Temple's inequality for a particle on the 4-sphere

(a) A particle on the unit 4-sphere has H = −∇² + V with V = −cos²θ (ħ²/2m = 1), where θ is the angle from a pole. E₀ is its lowest energy. Enclose E₀ from the mean and variance of H in simple states, with a proved bound on the next level.
(b) As in (a), with V = −2 cos²θ.
(c) As in (a), with V = −4 cos²θ.

Bounds are rounded outwards (lower ones down, upper ones up), and energy variances are rounded up. Gaps and percentages come from the rounded numbers as printed.

(a) The ground state has no node, so work among functions of θ alone. Here ∇²ψ = ψ″ + 3ψ′ cot θ, with weight sin³θ. With c = cos θ ∈ [−1, 1], V = −c².

Let E₁ be the next level in this sector. Without V, level n is n(n + 3). Since
  V + 1 = 1 − c² ≥ 0
min–max gives E₁ ≥ 4 − 1 = 3.

If E₁ ≥ ρ, then (H − E₀)(H − ρ) ≥ 0, so a state of mean energy η < ρ and variance σ² gives Temple's bounds η − σ²/(ρ − η) ≤ E₀ ≤ η. Take ρ = 3.

For ψ = 1 + c²/10, Hψ = −c⁴/10 − 1/5. Averaging over the normalized measure, ⟨cⁿ⁺²⟩/⟨cⁿ⟩ = (n + 1)/(n + 5) and odd moments vanish, so ⟨c²⟩ = 1/5, ⟨c⁴⟩ = 3/35, ⟨c⁶⟩ = 1/21 and ⟨c⁸⟩ = 1/33. Then
  ‖ψ‖² = ⟨c⁴/100 + c²/5 + 1⟩ = 3/3500 + 1/25 + 1 = 3643/3500
  (ψ, Hψ) = ⟨−c⁶/100 − c⁴/10 − c²/50 − 1/5⟩ = −1/2100 − 3/350 − 1/250 − 1/5 = −2237/10500
  ‖Hψ‖² = ⟨c⁸/100 + c⁴/25 + 1/25⟩ = 1/3300 + 3/875 + 1/25 = 5051/115500
so η = (−2237/10500)/(3643/3500) = −2237/10929 and σ² = (5051/115500)/(3643/3500) − (2237/10929)² < 0.00012. Thus E₀ ≥ −2237/10929 − 0.00012/(3 + 2237/10929) > −0.204723.

So −0.204723 ≤ E₀ ≤ −0.204684, a gap of 0.0049% of the zero-point energy (0.795). Numerically (uncertified) E₀ ≈ −0.2046954. On the same scale the lower bound misses it by 0.0035%, and the upper by 0.0014%. Weinstein's η − σ, which is first order in σ, gives only E₀ ≥ −0.215640 for this state.

(b) With c = cos θ ∈ [−1, 1], V = −2c².

Without V, level n is n(n + 3). Since
  V + 2 = 2 − 2c² = 2(1 − c²) ≥ 0
min–max gives E₁ ≥ 4 − 2 = 2.

Take ρ = 2.

For ψ = 1 + 7c²/32, Hψ = −7c⁴/16 + 3c²/16 − 7/16. Averaging over the normalized measure, ⟨cⁿ⁺²⟩/⟨cⁿ⟩ = (n + 1)/(n + 5) and odd moments vanish, so ⟨c²⟩ = 1/5, ⟨c⁴⟩ = 3/35, ⟨c⁶⟩ = 1/21 and ⟨c⁸⟩ = 1/33. Then
  ‖ψ‖² = ⟨49c⁴/1024 + 7c²/16 + 1⟩ = 21/5120 + 7/80 + 1 = 5589/5120
  (ψ, Hψ) = ⟨−49c⁶/512 − 203c⁴/512 + 47c²/512 − 7/16⟩ = −7/1536 − 87/2560 + 47/2560 − 7/16 = −703/1536
  ‖Hψ‖² = ⟨49c⁸/256 − 21c⁶/128 + 107c⁴/256 − 21c²/128 + 49/256⟩ = 49/8448 − 1/128 + 321/8960 − 21/640 + 49/256 = 56891/295680
so η = (−703/1536)/(5589/5120) = −7030/16767 and σ² = (56891/295680)/(5589/5120) − (7030/16767)² < 0.00047. Thus E₀ ≥ −7030/16767 − 0.00047/(2 + 7030/16767) > −0.419471.

So −0.419471 ≤ E₀ ≤ −0.419275, a gap of 0.012% of the zero-point energy (1.58). Numerically (uncertified) E₀ ≈ −0.4192937. On the same scale the lower bound misses it by 0.011%, and the upper by 0.0012%. Weinstein's η − σ, which is first order in σ, gives only E₀ ≥ −0.440956 for this state.

(c) With c = cos θ ∈ [−1, 1], V = −4c².

Without V, level n is n(n + 3). Since
  V + 4 = 4 − 4c² = 4(1 − c²) ≥ 0
min–max gives E₁ ≥ 4 − 4 = 0.

Take ρ = 0.

For ψ = 1 + c²/2, (H + 1)ψ = 3c²/2 − 2c⁴. Averaging over the normalized measure, ⟨cⁿ⁺²⟩/⟨cⁿ⟩ = (n + 1)/(n + 5) and odd moments vanish, so ⟨c²⟩ = 1/5, ⟨c⁴⟩ = 3/35, ⟨c⁶⟩ = 1/21 and ⟨c⁸⟩ = 1/33. Then
  ‖ψ‖² = ⟨c⁴/4 + c² + 1⟩ = 3/140 + 1/5 + 1 = 171/140
  (ψ, (H + 1)ψ) = ⟨−c⁶ − 5c⁴/4 + 3c²/2⟩ = −1/21 − 3/28 + 3/10 = 61/420
  ‖(H + 1)ψ‖² = ⟨4c⁸ − 6c⁶ + 9c⁴/4⟩ = 4/33 − 2/7 + 27/140 = 131/4620
so η = −1 + (61/420)/(171/140) = −452/513 and σ² = (131/4620)/(171/140) − (61/513)² < 0.00908. Thus E₀ ≥ −452/513 − 0.00908/(452/513) > −0.89140.

So −0.89140 ≤ E₀ ≤ −0.88109, a gap of 0.33% of the zero-point energy (3.12). Numerically (uncertified) E₀ ≈ −0.881447. On the same scale the lower bound misses it by 0.32%, and the upper by 0.011%. Weinstein's η − σ, which is first order in σ, gives only E₀ ≥ −0.97639 for this state.